Weighted clusters for the spin-3/2 Heisenberg model on the pendant-spin body-centred cubic lattice, J = (1, 1)

Spins 3/2 sit on the infinite body-centred cubic lattice with one extra site hanging from every site. Its 3D cell has two sites (A, B), and A(1,0,0) is A shifted by (1,0,0) cells. Each cell's five bonds form two symmetry classes:
class 1, J₁ = 1: A–A(1,0,0), A–A(0,1,0), A–A(0,0,1), A–A(1,1,1) (making a connected net)
class 2, J₂ = 1: A–B (to the pendant sites, making dimers)
H = Σ J Sᵢ·Sⱼ counts each bond once, with ħ = 1. Bound the ground-state energy per site, e.

Bounds are rounded outwards (lower ones down, upper ones up), and a tiny safety margin can shift even round values. Gaps and percentages come from the printed numbers.

Let c₁, c₂ be the means of ⟨S·S⟩ over each class. Then e = 2c₁ + 0.5 c₂. Adding angular momenta shows 3c₁ + c₂ ≥ −21/2 on a four-arm star (A, B, A(1,0,0), A(−1,0,0), A(0,1,0)) and 8c₁ + c₂ ≥ −87/4 on a nine-arm star. Multiplying by 0.4 and 0.1 and summing gives e ≥ −6.3750.

Any state bounds e from above. These repeat a unit along the given cell vectors, perhaps with commuting or disjoint gates on top, so that interval arithmetic can evaluate them on the infinite lattice.
optimized unit | repeated by | e ≤
four unentangled spins | (1,1,0) (1,0,1) (0,1,1) | −5.625 + 10⁻⁶
four spins with 10 commuting gates exp(−iθSᶻSᶻ), one a bond, in local axes | (1,1,0) (1,0,1) (0,1,1) | −5.8733
one 8-site cluster | (1,2,1) (1,0,1) (1,0,−1) | −5.7501
one 8-site cluster joined by two 2-site gates | (1,2,1) (1,0,1) (1,0,−1) | −5.7728

For Anderson's cluster bound, spread one cell's total couplings, 4 for c₁ and 1 for c₂, over the matching terms in a cluster, to make an operator W. Averaged over its symmetry copies, ⟨W⟩ = 2e in the ground state, so e ≥ λ/2 for its lowest eigenvalue λ. The weights can be tuned, and other terms added with weights that cancel over equivalent places, since neither changes that average. These are five of 16 clusters tried with tuned weights, each the best trade-off of bound and simplicity in its size range, except IV, picked as a weaker contrast:
I, a class-1 bond with two of its 16 neighbours: A, A(1,0,0), B, A(−1,0,0)
II, a class-2 bond with three of its eight neighbours: A, B, A(0,−1,0), A(0,0,−1), A(1,1,1)
III, a class-2 bond with four of its eight neighbours: A, B, A(−1,0,0), A(0,−1,0), A(0,0,−1), A(1,1,1)
IV, a class-1 bond with two of its 16 neighbours and two further sites: A, A(1,0,0), A(−1,0,0), A(2,0,0), B(−1,0,0), B(2,0,0)
V, A with six of its nine neighbours: A, A(−1,0,0), A(1,0,0), A(0,−1,0), A(0,0,−1), A(1,1,1), B

The table has certified lower bounds on e, with the number of free weights in brackets. The gap is from a row's best bound to the best trial state's energy, relative to that energy's magnitude, 5.8733.
cluster | sites | bonds by class | equal weights | tuned weights | added pair terms | added four-site terms | gap | seconds
I | 4 | 2+1 | −6.9636 | none free | none free | none free | 19% | <0.1
II | 5 | 3+1 | −6.5739 | none free | none free | none free | 12% | <0.1
III | 6 | 4+1 | −6.3751 | none free | none free | none free | 8.5% | <0.1
IV | 6 | 3+2 | −7.2602 | −7.2505 (1) | −7.2505 (2) | none free | 23% | 0.2
V | 7 | 5+1 | −6.2546 | −6.2546 (2) | −6.2546 (10) | not run | 6.5% | 0.8
The 5 sites of II beat the 6 of IV by 0.6766.

Number the sites of V from 1 to 7. Equal weights put 0.8 for c₁ on 1–2, 1–3, 1–4, 1–5, 1–6; 1 for c₂ on 1–7. For total Sᶻ = 11/2, 13/2, 15/2, 17/2, 19/2, W's lowest levels are −12.5092, −12.5092, −12.5092, −5.4307, 2.4880, and no other sector goes below the least of them. Interval Cholesky factorization proves W ≥ −12.5092, so e ≥ −6.2546.

So −6.2546 ≤ e ≤ −5.8733, which is 0.2483 to 0.6296 below the unentangled state's −5.625. Quantum Monte Carlo on 1024 sites at temperature 1/20 gives an uncertified −5.9009 ± 0.0013, 93% of the way from the lower bound to the upper.
uncertified mean | optimum of cluster V | best trial state | difference × coefficient in e
c₁ | −2.4799 | −2.3111 | 0.3376
c₂ | −2.5895 | −2.5023 | 0.0436
The last column adds up to 0.3812, which differs from cluster V's gap of 0.3813 owing to rounding.

Reusing cluster III, without added terms, at other values of J₂ gives these bounds, beside its uncertified means:
J₂ | e ≥ | c₁ | c₂
0.25 | −5.4961 | −2.62 | −2.09
0.5 | −5.7692 | −2.60 | −2.28
0.75 | −6.0636 | −2.58 | −2.43
1.25 | −6.7002 | −2.52 | −2.65
1.5 | −7.0368 | −2.49 | −2.73
2 | −7.7373 | −2.44 | −2.86
Used as a trial state at another J₂, the original ground state has energy e + (0.5 c₂)(J₂ − 1), which can't be below that row's bound. Since e ≤ −5.8733, J₂ = 2 gives c₂ ≥ (−7.7373 + 5.8733)/0.5 ≥ −3.728 and J₂ = 0.25 gives c₂ ≤ (−5.4961 + 5.8733)/(−0.375) ≤ −1.005.